When does the finite-range well (1 − √r)/r first bind in the d wave? Pointwise and averaged bounds

Take H = −∇² − g v(r) (ħ = 1, mass ½) in the continuum in three dimensions, with v(r) = (1 − √r)/r for r < 1 and v = 0 beyond. Bound states with ℓ = 2 appear at g = g₁, g₂, …. Write the radial function at zero energy as r²f, and bound g₁ by iterating from f₀ = 1 − 5r/6. Compare the start 1 − 5r⁴/9, and the case of ℓ = 3.

Bounds are rounded outwards (lower ones down, upper ones up), and Temple's parameter ρ is rounded down. Errors and gaps come from the printed numbers.

Let h = Gf be the bounded solution of −h″ − 6h′/r = v f on r ≤ 1 with h′(1) = −5h(1), which joins on to the radial function 1/r³ outside. G has a positive kernel and eigenvalues 1/gⱼ, so g₁ lies between the extremes of f/Gf for any positive f (Collatz–Wielandt). Put fₙ₊₁ = Gfₙ.

v f₀ = 1/r − 1/√r − 5/6 + 5√r/6
f₁ = 1/20 − r/6 + 4r^(3/2)/39 + 5r²/84 − 2r^(5/2)/45
f₀/f₁ has its minimum 1/(1/20) = 20 at r = 0, and has its maximum (1/6)/(4/4095) = 1365/8 = 170.625 at r = 1.
v f₁ = 1/(20r) − 1/(20√r) − 1/6 + 7√r/26 − 47r/1092 − 131r^(3/2)/1260 + 2r²/45
f₂ = 103/63700 − r/120 + r^(3/2)/195 + r²/84 − 14r^(5/2)/975 + 47r³/26208 + 131r^(7/2)/37485 − r⁴/810
f₁/f₂ has its minimum (1/20)/(103/63700) = 3185/103 ≈ 30.922 at r = 0, and has its maximum (4/4095)/(223/20049120) = 19584/223 ≈ 87.821 at r = 1. Then f₃ and f₄ are found in the same way, but not written out.

G is symmetric, so aᵢ₊ⱼ = ∫₀¹ r⁶ v fᵢ fⱼ dr depends only on i + j, and each aₖ/aₖ₊₁ is a Rayleigh quotient above g₁.
a₀ = 1/6 − 2/13 − 5/21 + 2/9 + 25/288 − 25/306 = 305/148512 ≈ 0.002053706
a₁ = 1667/63488880 ≈ 0.00002625657, a₀/a₁ = 260775/3334 ≈ 78.21686
a₂ ≈ 3.9047658×10⁻⁷, a₁/a₂ ≈ 67.24236
a₃ ≈ 6.2323028×10⁻⁹, a₂/a₃ ≈ 62.65366
a₄ ≈ 1.0314302×10⁻¹⁰, a₃/a₄ ≈ 60.42389

Temple's inequality needs a number ρ ≤ g₂. Here Tr G = ∫₀¹ r v dr/5 = 1/15 ≈ 0.066667, so g₁ ≤ a₁/a₂ ≤ 67.25 gives g₂ ≥ 1/(1/15 − 1/67.25) ≥ 19.3, which is no use, being below g₁. Likewise Tr G² = 1/1950 ≈ 0.00051282 gives g₂ ≥ 58.5. Likewise Tr G³ = 1/147000 ≈ 6.8027×10⁻⁶ gives g₂ ≥ 65.7. With ρ = 65.7, g₁ ≥ (ρaₖ₊₁ − aₖ)/(ρaₖ₊₂ − aₖ₊₁) if the numerator is positive, and k = 2 gives about (1.89857×10⁻⁸)/(5.44194×10⁻¹⁰). The row for fₙ gives the extremes of fₙ₋₁/fₙ, and then Temple's lower and Rayleigh's upper bound from the unrounded moments up to a₂ₙ, each pair with its relative gap.

iterate | least ratio | greatest | gap/g₁ | Temple | Rayleigh | gap/g₁
f₁ | 20.0 | 171 | 262% | none | 67.3 | open
f₂ | 30.9 | 87.9 | 99% | 34.8 | 60.5 | 45%
f₃ | 39.1 | 70.7 | 55% | 53.2 | 58.61 | 9.4%
f₄ | 45.1 | 64.2 | 33% | 56.4 | 58.04 | 2.8%

A validated node count gives 57.740 < g₁ < 57.741, and g₂ ≈ 97.11. Measured from the middle of that interval, the last step divided the least ratio's error by 1.5 and Rayleigh's by 2.9. Knowing g₂ ≥ 97.1 would raise Temple's bound at f₂ to 56.75, and cut its error from 40% to 1.7%.

Starting instead from f₀ = 1 − 5r⁴/9:
v f₀ = 1/r − 1/√r − 5r³/9 + 5r^(7/2)/9
f₁ = 32/495 − r/6 + 4r^(3/2)/39 + r⁵/90 − 20r^(11/2)/2079
f₀/f₁ has its minimum 1/(32/495) = 495/32 = 15.46875 at r = 0, and has its maximum (4/9)/(5/2457) = 1092/5 = 218.4 at r = 1.
v f₁ = 32/(495r) − 32/(495√r) − 1/6 + 7√r/26 − 4r/39 + r⁴/90 − 431r^(9/2)/20790 + 20r⁵/2079
f₂ = 337/143325 − 16r/1485 + 128r^(3/2)/19305 + r²/84 − 14r^(5/2)/975 + r³/234 − r⁶/5940 + 862r^(13/2)/3108105 − 5r⁷/43659
f₁/f₂ has its minimum (32/495)/(337/143325) = 101920/3707 ≈ 27.494 at r = 0, and has its maximum (5/2457)/(151/7172550) = 189750/1963 ≈ 96.663 at r = 1.
a₀ = 1/6 − 2/13 − 1/9 + 20/189 + 25/1134 − 50/2349 = 1772/213759 ≈ 0.008289709
a₁ = 105527/1156215060 ≈ 0.00009126935, a₀/a₁ = 277955920/3060283 ≈ 90.82687
a₂ ≈ 1.264917×10⁻⁶, a₁/a₂ ≈ 72.15442
So a₁/a₂ gives g₁ ≤ 72.2, an error of 25% instead of 17%, and f₁/f₂ lies between 27.4 and 96.7, a gap of 120% instead of 99%.

For ℓ = 3, the radial function is r³f, −h″ − 8h′/r = v f with h′(1) = −7h(1), and aᵢ₊ⱼ = ∫₀¹ r⁸ v fᵢ fⱼ dr. From f₀ = 1 − 7r/8:
v f₀ = 1/r − 1/√r − 7/8 + 7√r/8
f₁ = 59/1680 − r/8 + 4r^(3/2)/51 + 7r²/144 − 7r^(5/2)/190
f₀/f₁ has its minimum 1/(59/1680) = 1680/59 ≈ 28.475 at r = 0, and has its maximum (1/8)/(13/40698) = 20349/52 ≈ 391.33 at r = 1.
v f₁ = 59/(1680r) − 59/(1680√r) − 1/8 + 83√r/408 − 73r/2448 − 1169r^(3/2)/13680 + 7r²/190
f₂ = 26539/34186320 − 59r/13440 + 59r^(3/2)/21420 + r²/144 − 83r^(5/2)/9690 + 73r³/73440 + 167r^(7/2)/71820 − 7r⁴/8360
f₁/f₂ has its minimum (59/1680)/(26539/34186320) = 1200591/26539 ≈ 45.239 at r = 0, and has its maximum (13/40698)/(5167/3008396160) = 960960/5167 ≈ 185.98 at r = 1.
a₀ = 1/8 − 2/17 − 7/36 + 7/38 + 49/640 − 7/96 = 1423/1860480 ≈ 0.0007648564
a₁ = 5861/1235591280 ≈ 4.743478×10⁻⁶, a₀/a₁ = 7560399/46888 ≈ 161.2438
a₂ ≈ 3.564911×10⁻⁸, a₁/a₂ ≈ 133.0602
a₃ ≈ 2.956513×10⁻¹⁰, a₂/a₃ ≈ 120.5782
a₄ ≈ 2.591754×10⁻¹², a₃/a₄ ≈ 114.0738
Tr G³ = 53/39884040 ≈ 1.3289×10⁻⁶ and g₁ ≤ a₁/a₂ ≤ 133.1 allow ρ = 103. That is too low for Temple's inequality at f₂, so the least value of f₁/f₂ and the quotient a₃/a₄ leave 45 ≤ g₁ ≤ 114.1.